The anatomy of a DQG certificate for 2-pyrone (C₅H₄O₂) with C1–O1 at 1.4 Å, (10e, 10o)

The model geometry is planar Cs, with these bond lengths in Å: C1–O1 1.20; C1–C2 1.45; C1–O2 1.39; C2–C3 1.35; C3–C4 1.42; C4–C5 1.35; C5–O2 1.33; C2–H1 1.08; C3–H2 1.08; C4–H3 1.08; C5–H4 1.08. Angles: C4–C3–C2 120°, C1–C2–C3 121°, C5–C4–C3 118°, O1–C1–C2 126°, H2–C3–C2 121°, H1–C2–C3 123°, H3–C4–C3 121°, H4–C5–C4 124°. From there C1–O1 is set to 1.4 Å, the pieces moving rigidly. H is the Coulomb Hamiltonian of 10 electrons in the 10 natural orbitals of a ¹A′ CASSCF/6-31G solution, with 20 inner orbitals (19 a′, 1 a″) kept full. This finite model is defined by its integrals in double precision, and its lower bounds say nothing about the continuum.

Orbitals (Cs labels; main atomic weights):
1 (a′): σ(C5–H4); H4 1s 42%, C5 2p 39%
2 (a′): σ(C1–O1); O1 2p 61%, C1 2p 26%
3 (a″): π(C–C); C3 2p 32%, C4 2p 29%, C2 2p 20%
4 (a″): π(C–O, C–C); O1 2p 31%, C1 2p 28%, C5 2p 18%
5 (a″): mixed π; O1 2p 34%, C3/C5 2p 30%, C2 2p 23%
6 (a″): π*(C–O, C–C); C3 2p 28%, C5 2p 18%, C2 2p 17%
7 (a″): π*(C–O, C–C); C1 2p 29%, C4 2p 24%, C5 2p 21%
8 (a″): π*(C–C); C3 2p 25%, C2 2p 22%, C4 2p 20%
9 (a′): σ*(C1–O1); O1 2p 34%, C1 2p 28%, C1 2s 23%
10 (a′): σ*(C5–H4); H4 1s 55%, C5 2p 23%

The determinant Φ with occupations |2222200000⟩ lies at −341.1676 hartree. E is H's lowest singlet eigenvalue, in millihartree (mEh) from there, and −E will be called the correlation energy. Which spin and symmetry blocks of the D, Q and G conditions carry the lower bound, and which squares hold its slack?

Energy bounds are rounded outwards (lower ones down, upper ones up). The gaps and percentages that follow come from the printed numbers, except the channels' shares in Φ and Ψ, which are rounded to add up to 100%.

⟨H⟩ is linear in the one- and two-electron density matrices (the moments), so its minimum under conditions that every state obeys is a lower bound, here certified in interval arithmetic. The minimizing moments are called the optimum. With annihilators a, occupations n = a†a and their total N, ⟨B†B⟩ ≥ 0 for any linear combination B of monomials aa (D), a†a† (Q) or a†a (G). The moments are spin-invariant, and obey the sum rules ⟨X(N − 10)⟩ = ⟨XS_z⟩ = 0 for X = 1 or a†a. So the 10 electrons form 15 singlet and 30 triplet pairs, as do the 10 holes. The singlet operators are P(p,q) = (a_p↑a_q↓ + a_q↑a_p↓)/√2, P(p,p) = a_p↑a_p↓ and C(p,q) = (a†_p↑a_q↑ + a†_p↓a_q↓)/√2, and the triplets are represented by R(p,q) = a_p↑a_q↑ and M(p,q) = a†_p↑a_q↓. Each condition thus splits into a singlet and a triplet channel, which are matrices with a row for each operator.

Full CI (9,772 ¹A′ functions) gives a state Ψ with the leading weights |2222200000⟩ 0.840, |2221111000⟩ 0.022, |2222020000⟩ 0.021, |2212110100⟩ 0.016, |2022200020⟩ 0.0082, |0222200002⟩ 0.0070 and occupations 1.980, 1.958, 1.937, 1.916, 1.869, 0.130, 0.096, 0.054, 0.042, 0.019. Ψ proves E ≤ −173.93 and is numerically exact, so a lower bound's gap to that is its own slack. DQG gives E ≥ −190.38 in 2.2 s, a gap of 16.45 mEh, or 9.5% of the correlation energy.

The multipliers found write H − L = Σ w B†B, with L the bound and w ≥ 0 in mEh, up to the sum rules and the spin average. So in Φ the squares add up to −L = 190.38 mEh. These are the largest, with the leading terms of each normalized B (all such details are uncertified).
block | terms of B that annihilate Φ | its other terms | w | ⟨B†B⟩ in Φ | product
G singlet A′ | 0.69 C(2,9) + 0.32 C(10,10) + 0.24 C(4,6) + … | 0.32 C(1,1) − 0.13 C(3,3) + 0.11 C(9,2) + 0.09 C(7,5) + 0.09 C(6,4) + … | 1097 | 0.041 | 45.0
G singlet A′ | 0.37 C(9,9) − 0.37 C(10,10) + 0.34 C(2,9) + … | −0.37 C(1,1) + 0.36 C(2,2) − 0.10 C(3,3) + 0.07 C(4,4) + 0.07 C(9,2) + … | 1864 | 0.015 | 28.0
G singlet A′ | 0.40 C(2,9) − 0.29 C(6,8) + 0.24 C(4,7) + … | 0.31 C(3,3) − 0.23 C(1,1) − 0.20 C(2,2) + 0.15 C(5,5) + 0.08 C(7,4) + … | 734 | 0.020 | 14.7
G singlet A′ | 0.96 C(1,10) + … | −0.10 C(1,1) + 0.10 C(10,1) + 0.04 C(3,3) + 0.03 C(4,4) + 0.03 C(5,5) + … | 863 | 0.012 | 10.4
That is 52% of the sum.

In Ψ they add up to the gap, and the bound would be exact if every B annihilated Ψ. These are the largest there.
block | terms of B that annihilate Φ | its other terms | w | ⟨B†B⟩ in Ψ | product
G singlet A′ | 0.69 C(2,9) + 0.32 C(10,10) + 0.24 C(4,6) + … | 0.32 C(1,1) − 0.13 C(3,3) + 0.11 C(9,2) + 0.09 C(7,5) + 0.09 C(6,4) + … | 1097 | 0.0011 | 1.21
G singlet A′ | 0.37 C(9,9) − 0.37 C(10,10) + 0.34 C(2,9) + … | −0.37 C(1,1) + 0.36 C(2,2) − 0.10 C(3,3) + 0.07 C(4,4) + 0.07 C(9,2) + … | 1864 | 0.00061 | 1.14
G singlet A′ | 0.40 C(2,9) − 0.29 C(6,8) + 0.24 C(4,7) + … | 0.31 C(3,3) − 0.23 C(1,1) − 0.20 C(2,2) + 0.15 C(5,5) + 0.08 C(7,4) + … | 734 | 0.0012 | 0.881
G singlet A″ | 0.49 C(1,4) − 0.45 C(1,5) + 0.44 C(1,3) + … | 0.01 C(6,1) + … | 172 | 0.0052 | 0.894
That is 25% of the sum.

Each channel's share of those two sums, over all its squares before rounding, and the bound without it:
channel | rows | in Φ | in Ψ | E ≥ without it | factor on the gap
D singlet | 55 | 10% | 11% | −195.5 | ×1.31
D triplet | 45 | < 1% | 4% | −191.51 | ×1.07
Q singlet | 55 | 12% | 12% | −195.2 | ×1.29
Q triplet | 45 | < 1% | 4% | −191.01 | ×1.04
G singlet | 100 | 58% | 49% | −2253 | ×126
G triplet | 100 | 20% | 20% | −207.1 | ×2.02

Without the G singlet, the optimum violates G, for example on orbitals 1 [σ(C5–H4)], 2 [σ(C1–O1)], 9 [σ*(C1–O1)] and 10 [σ*(C5–H4)]. Take B₁ = a†₂↑a₁₀↑ and B₂ = a†₉↑a₁↑.
rounded mean of | Ψ | optimum
B₁†B₁ = (1−n₂↑)n₁₀↑ = n₁₀↑ − n₂↑n₁₀↑ | 0.000 | 0.066
B₂†B₂ = n₁↑(1−n₉↑) = n₁↑ − n₁↑n₉↑ | 0.969 | 0.022
B₁†B₂ = a†₁₀↑a₂↑a†₉↑a₁↑ = a†₉↑a†₁₀↑a₂↑a₁↑ | −0.002 | −0.183
For B = B₁ + B₂, the last column gives ⟨B†B⟩ = 0.066 + 0.022 − 2×0.183 = −0.278, against 0.965 in Ψ.

Without the G triplet, the optimum violates G, for example on orbitals 2 [σ(C1–O1)] and 9 [σ*(C1–O1)]. Take B₁ = a†₂↑a₂↓ and B₂ = a†₉↑a₉↓.
rounded mean of | Ψ | optimum
B₁†B₁ = (1−n₂↑)n₂↓ = n₂↓ − n₂↑n₂↓ | 0.010 | 0.002
B₂†B₂ = (1−n₉↑)n₉↓ = n₉↓ − n₉↑n₉↓ | 0.010 | 0.001
B₁†B₂ = a†₂↓a₂↑a†₉↑a₉↓ = a†₂↓a†₉↑a₉↓a₂↑ | −0.008 | −0.011
In the last column the cross term's size exceeds the Cauchy–Schwarz limit √(0.002×0.001) = 0.001. For B = B₁ + B₂, ⟨B†B⟩ = 0.002 + 0.001 − 2×0.011 = −0.019, against 0.004 in Ψ.

Without the D singlet, the optimum violates D, for example on orbitals 5 [mixed π] and 6, 7 [π*(C–O, C–C)]. Take B₁ = a₅↓a₅↑, B₂ = a₆↓a₆↑ and B₃ = a₇↓a₇↑.
rounded mean of | Ψ | optimum
B₁†B₁ = n₅↑n₅↓ | 0.903 | 0.901
B₂†B₂ = n₆↑n₆↓ | 0.035 | 0.040
B₃†B₃ = n₇↑n₇↓ | 0.021 | 0.025
B₁†B₂ = a†₅↑a†₅↓a₆↓a₆↑ | −0.145 | −0.170
B₁†B₃ = a†₅↑a†₅↓a₇↓a₇↑ | −0.080 | −0.098
B₂†B₃ = a†₆↑a†₆↓a₇↓a₇↑ | 0.017 | 0.002
For B = B₁ + 4B₂ + 3B₃, the last column gives ⟨B†B⟩ = 0.901 + 16×0.040 + 9×0.025 − 8×0.170 − 6×0.098 + 24×0.002 = −0.134, against 0.420 in Ψ.

Without the Q singlet, the optimum violates Q, for example on orbitals 2 [σ(C1–O1)], 5 [mixed π] and 9 [σ*(C1–O1)]. Take B₁ = a†₉↑a†₉↓, B₂ = a†₅↑a†₅↓ and B₃ = a†₂↑a†₂↓.
rounded mean of | Ψ | optimum
B₁†B₁ = (1−n₉↑)(1−n₉↓) = 1 − n₉↑ − n₉↓ + n₉↑n₉↓ | 0.9687 | 0.9687
B₂†B₂ = (1−n₅↑)(1−n₅↓) = 1 − n₅↑ − n₅↓ + n₅↑n₅↓ | 0.0341 | 0.0476
B₃†B₃ = (1−n₂↑)(1−n₂↓) = 1 − n₂↑ − n₂↓ + n₂↑n₂↓ | 0.0108 | 0.0119
B₁†B₂ = a₉↓a₉↑a†₅↑a†₅↓ = a†₅↑a†₅↓a₉↓a₉↑ | −0.0067 | 0.0035
B₁†B₃ = a₉↓a₉↑a†₂↑a†₂↓ = a†₂↑a†₂↓a₉↓a₉↑ | −0.0992 | −0.1123
B₂†B₃ = a₅↓a₅↑a†₂↑a†₂↓ = a†₂↑a†₂↓a₅↓a₅↑ | 0.0023 | −0.0134
For B = B₁ + 2B₂ + 7B₃, the last column gives ⟨B†B⟩ = 0.9687 + 4×0.0476 + 49×0.0119 + 4×0.0035 − 14×0.1123 − 28×0.0134 = −0.1912, against 0.2831 in Ψ.

Without the D triplet, the optimum violates D, for example on orbitals 2 [σ(C1–O1)] and 9 [σ*(C1–O1)]. For B = a₉↑a₂↑, B†B = n₂↑n₉↑ has the mean 0.0013 in Ψ, but −0.0009 in that optimum.

Dropping a single symmetry block of G gives these lower bounds, and factors on the gap.
symmetry | rows | singlet | triplet
A′ | 52 | −2237 (×125) | −207.0 (×2.01)
A″ | 48 | −197.7 (×1.44) | −190.42 (×1.00)